Stability against breakup of charges (+2, −2, +1, −1, −1) of masses (2, 2, 1.5, 1, 1) in a plane

Five point charges move in a continuous plane, with H = Σ pᵢ²/2mᵢ + Σᵢ<ⱼ qᵢqⱼ/rᵢⱼ and ħ = 1. Particles 1 to 5 have charges +2, −2, +1, −1, −1 and masses 2, 2, 1.5, 1, 1. E is the bottom of the spectrum, at zero total momentum, with identical particles symmetric in space. Labels such as 12 name groups of particles. Is there a bound state, and by how much?

All bounds are rounded outwards (lower ones down, upper ones up). Percentages come from the printed numbers and, except the first trial function's, are rounded down.

By the HVZ theorem the continuum starts at the lowest breakup into two fragments. A trial energy proves binding only against lower bounds on those. A fragment with no attraction counts as 0, and a pair with attraction −g/r and ν = 1/mᵢ + 1/mⱼ has −2g²/ν. Triples are bounded below by a verified local energy (Barta) or by their pairs, and quadruples by a splitting into triples. Upper bounds come from Gaussians or from their own breakups. Rounded outwards:
12: g = 4, ν = 1, energy −32
14, 15: g = 2, ν = 1.5, energy [−5.334, −5.333]
23: g = 2, ν = 7/6, energy [−6.858, −6.857]
34, 35: g = 1, ν = 5/3, energy −1.2
123: [−32.077, −32.000], not shown to be below its pair 12
124, 125: [−32.086, −32.000], not shown to be below its pair 12
134, 135: [−5.342, −5.333], not shown to be below its pair 14
145: [−7.973, −7.938], at least 48% below its pair 14
234, 235: [−6.870, −6.857], not shown to be below its pair 23
345: [−1.351, −1.339], at least 11% below its pair 34
1234, 1235: [−33.825, −33.211]
1245: [−32.159, −32.000]
1345: [−8.459, −7.989]
2345: [−6.869, −6.857]

The breakups, up to symmetry, are:
fragments | their charges | energy
345 + 12 | −1, 0 | [−33.351, −33.339]
1234 + 5 | 0, −1 | [−33.825, −33.211]
124 + 35 | −1, 0 | [−33.286, −33.200]
123 + 45 | +1, −2 | [−32.077, −32.000]
1245 + 3 | −2, +1 | [−32.159, −32.000]
145 + 23 | 0, −1 | [−14.831, −14.795]
234 + 15 | −2, +1 | [−12.204, −12.190]
1345 + 2 | +1, −2 | [−8.459, −7.989]
2345 + 1 | −3, +2 | [−6.869, −6.857]
134 + 25 | +2, −3 | [−5.342, −5.333]
245 + 13 | −4, +3 | 0
The threshold is in [−33.825, −33.339].

A first trial function is exp(−Σ aᵢⱼrᵢⱼ²), with a₁₂ = 25, a₁₄ = a₁₅ = 0.019, a₂₃ = 0.031, a₃₄ = a₃₅ = 0.23 and the rest zero. Its kinetic energy is Σaν ≈ (25 × 1 + 2 × 0.019 × 1.5 + 0.031 × 7/6 + 2 × 0.23 × 5/3) ≈ 25.9. Each ⟨1/r⟩ is √(2π/Ω), where Ω is the pair's resistance in a network of conductances aᵢⱼ: Ω₁₂ = 0.03997, Ω₁₃ = 15.14, Ω₁₄ = Ω₁₅ = 16.93, Ω₂₃ = 15.14, Ω₂₄ = Ω₂₅ = 16.94, Ω₃₄ = Ω₃₅ = 4.104, Ω₄₅ = 8.032. The potential energy is −4 × 12.54 + 2 × 0.6442 − 4 × 0.6092 − 2 × 0.6442 + 4 × 0.6090 − 2 × 1.237 + 0.8845 ≈ −51.8. The total, about −25.9, is 23% short of −33.825.

Sums of such Gaussians, symmetrized and with every aᵢⱼ locally optimized as a random search adds terms, under a growing cap on their widths, give in ball arithmetic the upper bounds U. Margins are relative, and rounded down.
Gaussians | U | margin below −33.825 | below −33.339 (no proof) | seconds
1 | −26.1 | −22.9% | −21.8% | 0.1
4 | −32.8 | −3.04% | −1.62% | 0.4
12 | −33.2 | −1.85% | −0.417% | 1.2
35 | −33.332 | −1.46% | −0.0210% | 2.6
100 | −33.369 | −1.35% | 0.0899% | 6.9
300 | −33.378 | −1.33% | 0.116% | 28

The best U is 0.039 below the fragments' own upper bound, but two upper bounds prove nothing. Binding stays unproved until 1234 + 5 can be shown to lie above −33.378. A separate splitting of H into triples gives E ≥ −34.65, so the binding energy is at most 1.32.

In the last trial state (⟨1/r⟩ is rounded so as to raise the energy, and ⟨r⟩ is uncertified):
pairs | qᵢqⱼ | ⟨1/r⟩ | ⟨r⟩ | ⟨r⟩ of the pair alone
12 | −4 | 15.928 | 0.126 | 0.125
13 | +2 | 1.0696 | 1.90 | –
14, 15 | −2 | 0.90915 | 2.19 | 0.375
23 | −2 | 1.1497 | 1.90 | 0.292
24, 25 | +2 | 0.86872 | 2.19 | –
34, 35 | −1 | 1.7313 | 1.35 | 0.833
45 | +1 | 0.74256 | 2.10 | –